Ground-state bootstrap of a Fermi–Pasta–Ulam–Tsingou chain with fixed ends

On the whole of ℝ³, with ħ = 1, H = ½(p_x² + p_y² + p_z²) + V and
  V = 0.5[x² + (y − x)² + (z − y)² + z²] + 0.25[x⁴ + (y − x)⁴ + (z − y)⁴ + z⁴].
Bound the ground energy E₀ on both sides.

Bounds, including derived ones, are rounded outwards (lower ones down, upper ones up). Widths, growth factors and percentages come from the printed numbers, and keep two significant digits.

Expanded, V = 0.5x⁴ − x³y + 1.5x²y² − xy³ + 0.5y⁴ − y³z + 1.5y²z² − yz³ + 0.5z⁴ + x² − xy + y² − yz + z². The ground state is invariant under (x, y, z) → (−x, −y, −z) and (x, z) → (z, x). The partial derivatives of V are
  V_x = 2x³ − 3x²y + 3xy² − y³ + 2x − y
  V_y = −x³ + 3x²y − 3xy² + 2y³ − 3y²z + 3yz² − z³ − x + 2y − z
  V_z = −y³ + 3y²z − 3yz² + 2z³ − y + 2z
Stationarity, ⟨[H, O]⟩ = 0, gives
  O = xp_x: ⟨p_x²⟩ = 2⟨x⁴⟩ − 3⟨x³y⟩ + 3⟨x²y²⟩ − ⟨xy³⟩ + 2⟨x²⟩ − ⟨xy⟩
  O = yp_y: ⟨p_y²⟩ = −⟨x³y⟩ + 3⟨x²y²⟩ − 3⟨xy³⟩ + 2⟨y⁴⟩ − 3⟨y³z⟩ + 3⟨y²z²⟩ − ⟨yz³⟩ − ⟨xy⟩ + 2⟨y²⟩ − ⟨yz⟩
  O = xp_y − yp_x: −⟨x⁴⟩ + ⟨x³y⟩ − ⟨xy³⟩ − 3⟨xy²z⟩ + 3⟨xyz²⟩ − ⟨xz³⟩ + ⟨y⁴⟩ − ⟨x²⟩ − ⟨xz⟩ + ⟨y²⟩ = 0
  O = yp_z − zp_y: ⟨x³z⟩ − 3⟨x²yz⟩ + 3⟨xy²z⟩ − ⟨y⁴⟩ + ⟨y³z⟩ − ⟨yz³⟩ + ⟨z⁴⟩ + ⟨xz⟩ − ⟨y²⟩ + ⟨z²⟩ = 0
So E₀ = ⟨ε⟩, with ε = 1.5x⁴ − 3x³y + 4.5x²y² − 3xy³ + 1.5y⁴ − 3y³z + 4.5y²z² − 3yz³ + 1.5z⁴ + 2x² − 2xy + 2y² − 2yz + 2z².

Every state has ⟨O†O⟩ ≥ 0, and the ground state also has ⟨O†[H, O]⟩ ≥ 0, as O cannot lower its energy. For O = ∂_x + W, with a polynomial W, these are ⟨P⟩ ≥ 0 and ⟨N⟩ ≥ 0, where
  P = xV_x + W² − W_x, N = ½V_xx − 2WV_x + 0.5|∇W|², and likewise in the other variables.

From below:
  O = ∂_x + 1.6x − 0.5y − 0.1z: P₁ = 2x⁴ − 3x³y + 3x²y² − xy³ + 4.56x² − 2.6xy − 0.32xz + 0.25y² + 0.1yz + 0.01z² − 1.6
  O = ∂_y − 0.5x + 1.6y − 0.5z: P₂ = −x³y + 3x²y² − 3xy³ + 2y⁴ − 3y³z + 3y²z² − yz³ + 0.25x² − 2.6xy + 0.5xz + 4.56y² − 2.6yz + 0.25z² − 1.6
  O = ∂_z − 0.1x − 0.5y + 1.6z: P₃ = −y³z + 3y²z² − 3yz³ + 2z⁴ + 0.01x² + 0.1xy − 0.32xz + 0.25y² − 2.6yz + 4.56z² − 1.6
  ε − 0.5P₁ − 0.5P₂ − 0.5P₃ = 0.5x⁴ − x³y + 1.5x²y² − xy³ + 0.5y⁴ − y³z + 1.5y²z² − yz³ + 0.5z⁴ − 0.41x² + 0.55xy + 0.07xz − 0.53y² + 0.55yz − 0.41z² + 2.4
This equals 2.19 + vᵀGv, where the positive pivots of G's Gaussian elimination show that it is a sum of squares:
  v = (z², yz, y², xz, xy, x², 1), G = [0.5, −0.5, 0.25, 0, −0.06, −0.04, −0.205; −0.5, 1, −0.5, 0.06, 0.08, −0.06, 0.275; 0.25, −0.5, 0.5, −0.08, −0.5, 0.25, −0.265; 0, 0.06, −0.08, 0.08, 0.06, 0, 0.035; −0.06, 0.08, −0.5, 0.06, 1, −0.5, 0.275; −0.04, −0.06, 0.25, 0, −0.5, 0.5, −0.205; −0.205, 0.275, −0.265, 0.035, 0.275, −0.205, 0.21], pivots ≈ 0.50, 0.50, 0.25, 0.063, 0.13, 0.20, 0.0098
Hence E₀ ≥ 2.19.

From above:
  O = ∂_x + 2.3x − 0.1y − 0.1z: N₄ = −9.2x⁴ + 14.2x³y + 0.4x³z − 14.4x²y² − 0.6x²yz + 5.2xy³ + 0.6xy²z − 0.2y⁴ − 0.2y³z − 6.2x² + 2xy + 0.4xz + 1.3y² − 0.2yz + 3.655
  O = ∂_y − 0.1x + 2.3y − 0.1z: N₅ = −0.2x⁴ + 5.2x³y − 0.2x³z − 14.4x²y² + 0.6x²yz + 14.2xy³ − 1.2xy²z + 0.6xyz² − 0.2xz³ − 9.2y⁴ + 14.2y³z − 14.4y²z² + 5.2yz³ − 0.2z⁴ + 1.3x² + 2xy − 0.4xz − 6.2y² + 2yz + 1.3z² + 3.655
  O = ∂_z − 0.1x − 0.1y + 2.3z: N₆ = −0.2xy³ + 0.6xy²z − 0.6xyz² + 0.4xz³ − 0.2y⁴ + 5.2y³z − 14.4y²z² + 14.2yz³ − 9.2z⁴ − 0.2xy + 0.4xz + 1.3y² + 2yz − 6.2z² + 3.655
  −ε − 0.25N₄ − 0.26N₅ − 0.25N₆ = 0.852x⁴ − 1.902x³y − 0.048x³z + 2.844x²y² − 0.006x²yz − 1.942xy³ + 0.012xy²z − 0.006xyz² − 0.048xz³ + 0.992y⁴ − 1.942y³z + 2.844y²z² − 1.902yz³ + 0.852z⁴ − 0.788x² + 1.03xy − 0.096xz − 1.038y² + 1.03yz − 0.788z² − 2.7778
This equals −3.27 + vᵀGv:
  v = (z², yz, y², xz, xy, x², 1), G = [0.852, −0.951, 0.44, −0.024, 0.07, −0.1, −0.394; −0.951, 1.964, −0.971, −0.073, −0.05, 0.07, 0.515; 0.44, −0.971, 0.992, 0.056, −0.971, 0.44, −0.519; −0.024, −0.073, 0.056, 0.2, −0.073, −0.024, −0.048; 0.07, −0.05, −0.971, −0.073, 1.964, −0.951, 0.515; −0.1, 0.07, 0.44, −0.024, −0.951, 0.852, −0.394; −0.394, 0.515, −0.519, −0.048, 0.515, −0.394, 0.4922], pivots ≈ 0.85, 0.90, 0.51, 0.19, 0.018, 0.32, 0.028
Hence E₀ ≤ 3.27.

Give weight 1 to x, y and z and weight 2 to each momentum. Both conditions, for all O up to a total weight, and stationarity, for products of two such O, form a semidefinite program in the moments. Its least and greatest ⟨H⟩ bound E₀, and its duals are checked exactly. The width between the bounds is relative to the zero-point energy, E₀ − min V ≈ 2.52.

constraints | free moments | lower | upper | width | seconds
⟨V⟩ with position moments only | 13 | 0 | none | — | 0.04
weight 2, without ⟨O†[H, O]⟩ ≥ 0 | 12 | 2.23 | none | — | 0.04
weight 2 (13 operators) | 12 | 2.23 | 2.98 | 0.30 | 0.07
weight 3 (32 operators) | 32 | 2.51598 | 2.533 | 0.0068 | 0.2
weight 4 (71 operators) | 65 | 2.5169470 | 2.517047 | 4.0×10⁻⁵ | 1
weight 5 (140 operators) | 129 | 2.51695037 | 2.51695046 | 3.6×10⁻⁸ | 8

Trial states give E₀ ≤ 2.71 (Hartree product) and E₀ ≤ 2.51695039 (24 oscillator states a variable). The bootstrap's upper bound passes the first at weight 3.

With constraints left out at weight 4, each bound's distance from the opposite end of the best interval, [2.51695037, 2.51695039], grows by the factor in brackets:

restriction | lower | upper
momenta appear in no product | 2.5130 (×1200) | 2.86 (×3600)
no product of two momenta | 2.516903 (×14) | 2.51707 (×1.2)
⟨O†O⟩ only without momenta | 2.426 (×27000) | 2.540 (×240)
⟨O†[H, O]⟩ ≥ 0 only to weight 3, stationarity kept | 2.51598 (×290) | 2.533 (×170)
no O of weight 4 acts on y | 2.51667 (×83) | 2.5227 (×60)

The same constraints bound other means. The further columns are uncertified.

mean of | certified at weight 4 | a loose optimum at weight 2, without ⟨O†[H, O]⟩ ≥ 0 | Hartree product state
x² | [0.29457, 0.29465] | 0.3490 | 0.25
y² | [0.32331, 0.32342] | 0.38 | 0.23
xy | [0.10236, 0.10243] | 0.12 | 0 within 10⁻⁴
xz | [0.04440, 0.04447] | 0.053 | 0 within 10⁻⁴
x⁴ | [0.24903, 0.24917] | 0.1252 | 0.18
p_x² | [0.96108, 0.96118] | 0.81 | 1.01

The loose optimum has ⟨x⁴⟩/⟨x²⟩² = 1.03, while the true ratio is in [2.868, 2.872]. The covariance of x and y is in [0.10236, 0.10243], so they are correlated. A Gaussian with variances 0.25, 0.23 and 0.25 gives E₀ ≤ 2.713, above the best upper bound by 7.8% of the zero-point energy.